A Delsarte–Yudin test of 7 mutually unbiased bases in dimension 8 as a ground state of 1/r³ on ℂP⁷

N = 56 pure states of a system with 8 levels act as classical particles. Unit vectors x and y have the distance r = √(1 − |⟨x,y⟩|²). The energy E sums 1/r³ over all 1540 pairs, and E₀ is its minimum. The candidate is 7 of the 9 mutually unbiased bases that are known to exist here.

Bounds are rounded outwards (lower ones down, upper ones up). Unlike other decimals, differences from a bound (also as percentages) use its printed value.

A vector is orthogonal to the 7 others of its basis, and has squared overlap 1/8 with the 48 in other bases.

With t = |⟨x,y⟩|², a pair has f(t) = 1/(1 − t)^(3/2). The zonal polynomials of ℂP⁷ are P₁ = (8t − 1)/7, P₂ = (45t² − 18t + 1)/28, P₃ = (220t³ − 165t² + 30t − 1)/84, … Decimals are calculated from unrounded values, and then rounded.
t | partners n | f | P₁ | P₂ | P₃
0 | 7 | 1 | −1/7 | 1/28 | −1/84
1/8 | 48 | 1.221766 | 0 | −5/256 | 11/1536
So E/N = ½ Σ n f = 32.82238. The candidate's structure factors S_k = 1 + Σ n P_k are S₁ = 0, S₂ = 5/16, S₃ = 121/96, so it's a 1-design. Any configuration's S_k are sums of squares, and for h = Σ c_k P_k,
2E/N = 56c₀ − h(1) + Σ n (f − h) + Σ_(k≥1) c_k S_k.
A bound needs h ≤ f and c₁, c₂, … ≥ 0.

Interpolating f at its own 0, 1/8, 1/8 gives Newton coefficients 1, 1.774125, 2.56264, and h = 1.252909 + 2.168995 P₁ + 1.594532 P₂. It proves E₀/N ≥ 32.573, and misses the candidate by (c₂S₂)/2 ≈ 0.249.

With S₁ = 0 the 55 partners have the mean t = 6/55, so Jensen's inequality suggests a tangent there. At t = 6/55, f = 1.189186 and f′ = 2.002202, so the tangent is h = 1.22104 + 1.751926 P₁. The slack f − h = (t − 6/55)² f⁽²⁾(ξ)/2 is nonnegative, like every derivative of f. Hence E₀/N ≥ (56c₀ − h(1))/2 ≈ (56 × 1.22104 − 2.972966)/2, and
32.702 ≤ E₀/N ≤ 32.823.

These bounds differ by 0.121, which is 5.6% of the 2.18 saved over random positions. Of the slack, 85.4% comes from t = 0 and 14.6% from t = 1/8. The candidate is not a ground state: numerical descent reaches a verified E/N ≤ 32.750, which is below the candidate's E/N by 0.0724, or 60% of the gap. So 32.702 ≤ E₀/N ≤ 32.750.